Sturmian bounds for H₁₄¹³⁺ as a staggered hexagonal dumbbell

Nucleus 1 (charge 1) is at (0,0,0.5); nucleus 2 (charge 1) is at (0,0,−0.5); nuclei 3–8 (charge 1) are at height z = 1, 1 from the z axis, at azimuths 0°, 60°, …, 300°; nuclei 9–14 (charge 1) are at height z = −1, 1 from the z axis, at azimuths 30°, 90°, …, 330°. They are held fixed. An electron in ℝ³, at distances r₁, …, r₁₄ from them, has H = −½Δ − 1/r₁ − … − 1/r₁₄ in atomic units. We enclose its ground energy E.

Bounds are rounded outwards (lower ones down, upper ones up), and the ratios Mv/v up for E's lower bound and down for its upper one. Gaps and percentages of −E come from the printed bounds.

The point group D₆d makes the sites within {1,2} and {3–14} equivalent. The table gives the distances Rᵢⱼ, the potential of the other charges Zⱼ, and ⟨H⟩ (rounded up) in each nucleus's own 1s orbital. Distances, overlaps and matrices are shown rounded, but used unrounded.
site | to 1,2 | to 3–14 | Σ Zⱼ/Rᵢⱼ | 1s energy
1 | 1 | 1.12 (×6), 1.80 (×6) | 9.69 | −8.45
3 | 1.12, 1.80 | 1 (×2), 1.73 (×2), 2, 2.07 (×2), 2.45 (×2), 2.78 (×2) | 7.61 | −7.11
Site 1 gives E ≤ −8.45, and merging all 14 units of charge gives E ≥ −98.

In the inner product of −½Δ + k²/2, k/rᵢ = Σₙ Pᵢₙ/n, where Pᵢₙ projects on the n² Sturmians of shell n about site i (hydrogen orbitals, all with exponent k). So H ≥ −k²/2 exactly when K = Σ ZᵢPᵢₙ/n is at most k (Birman–Schwinger). Past shell N, replacing 1/n by 1/(N+1) raises K and gives a lower bound on E, while replacing it by 0 gives an upper bound. As Σₙ Pᵢₙ = 1, either leaves a finite matrix.

For N = 1, K ≤ 7 + ½Σ ZᵢPᵢ₁, and that sum's nonzero eigenvalues are those of Mᵢⱼ = S(Rᵢⱼ)Zⱼ, with the overlap S(R) = (1+kR)e^(−kR). For a positive v, the top one lies between the least and greatest (Mv)ᵢ/vᵢ (Collatz–Wielandt). At k = 7.6, S(1) = 0.0043, S(1.12) = 0.0019 and the rest are under 0.0005. With v = 1 the greatest ratio is 1.017. So K ≤ 7 + 1.017/2 ≤ 7.6, and E ≥ −28.88.
For the upper bound, K ≥ Σ ZᵢPᵢ₁. At k = 2.4, S(1) = 0.308, S(1.12) = 0.252, S(1.73) = 0.081, S(1.80) = 0.070, S(2) = 0.048, S(2.07) = 0.042, S(2.45) = 0.019 and S(2.78) = 0.0097. Here are M, with its columns summed over equivalent sites, and a v:
M | 1,2 | 3–14 | v | Mv/v
1 | 1.308 | 1.933 | 3 | 2.596
3 | 0.322 | 1.968 | 2 | 2.450
So K reaches 2.450 ≥ 2.4, and E ≤ −2.88.

More shells, with k tuned, give these bounds in interval arithmetic. Only functions invariant under D₆d are needed, as the ground state is positive.
N | functions | tail 14/(N+1) | lower | upper | gap/(−E) | time
1 | 2 | 7 | −28.2 | −2.9 | 255% | 40 ms
2 | 7 | 14/3 | −14.8 | −5.0 | 99% | 30 ms
3 | 16 | 7/2 | −11.1 | −6.8 | 43% | 20 ms
4 | 30 | 14/5 | −10.2 | −8.4 | 18% | 30 ms
6 | 77 | 2 | −9.94 | −9.78 | 1.6% | 30 ms
8 | 159 | 14/9 | −9.920 | −9.894 | 0.26% | 70 ms
12 | 463 | 14/13 | −9.9135 | −9.9065 | 0.071% | 0.4 s
16 | 1017 | 14/17 | −9.9121 | −9.9090 | 0.031% | 2.2 s
20 | 1894 | 2/3 | −9.9116 | −9.9100 | 0.016% | 7.7 s
From N = 12 to 20 the gap falls like N^−2.9. The upper bound passes site 1's −8.45 by N = 6. An uncertified Ritz calculation in 638 Gaussians gives −9.9109.

A cut only misprices the weight beyond it. Here, uncertified, are the N = 20 trial state's weights ⟨Pᵢₙ⟩ in percent, the Gaussians' ⟨1/rᵢ⟩ = −∂E/∂Zᵢ, and the same derivative of the N = 2 lower bound.
site | n=1 | 2 | 3 | 4 | 5 | 6 | n>6 | ⟨1/rᵢ⟩ | at N=2
1 | 24.0 | 34.5 | 24.5 | 12.9 | 3.6 | 0.1 | 0.4 | 1.36 | 2.32
3 | 2.1 | 9.1 | 22.1 | 29.6 | 22.3 | 10.3 | 4.5 | 0.716 | 1.84
So ⟨−½Δ⟩ ≈ −9.911 + 2×1.36 + 12×0.716 ≈ 1.4. Cutting only some sites from 12 shells to 2 drops the lower bound from −9.914 to −14.03 for {3–14} (42% of −E) and −10.01 for {1,2} (0.97%).

Taking one nucleus away, with the others fixed, releases its repulsion less the rise in E:
removed | N | new E | repulsion lost | net energy released
1 | 13 | [−8.8001, −8.7943] | [9.6947, 9.6948] | [8.5774, 8.5849]
3 | 7 | [−9.264, −9.220] | [7.6076, 7.6077] | [6.916, 6.962]
Losing nucleus 1 provably releases most among these.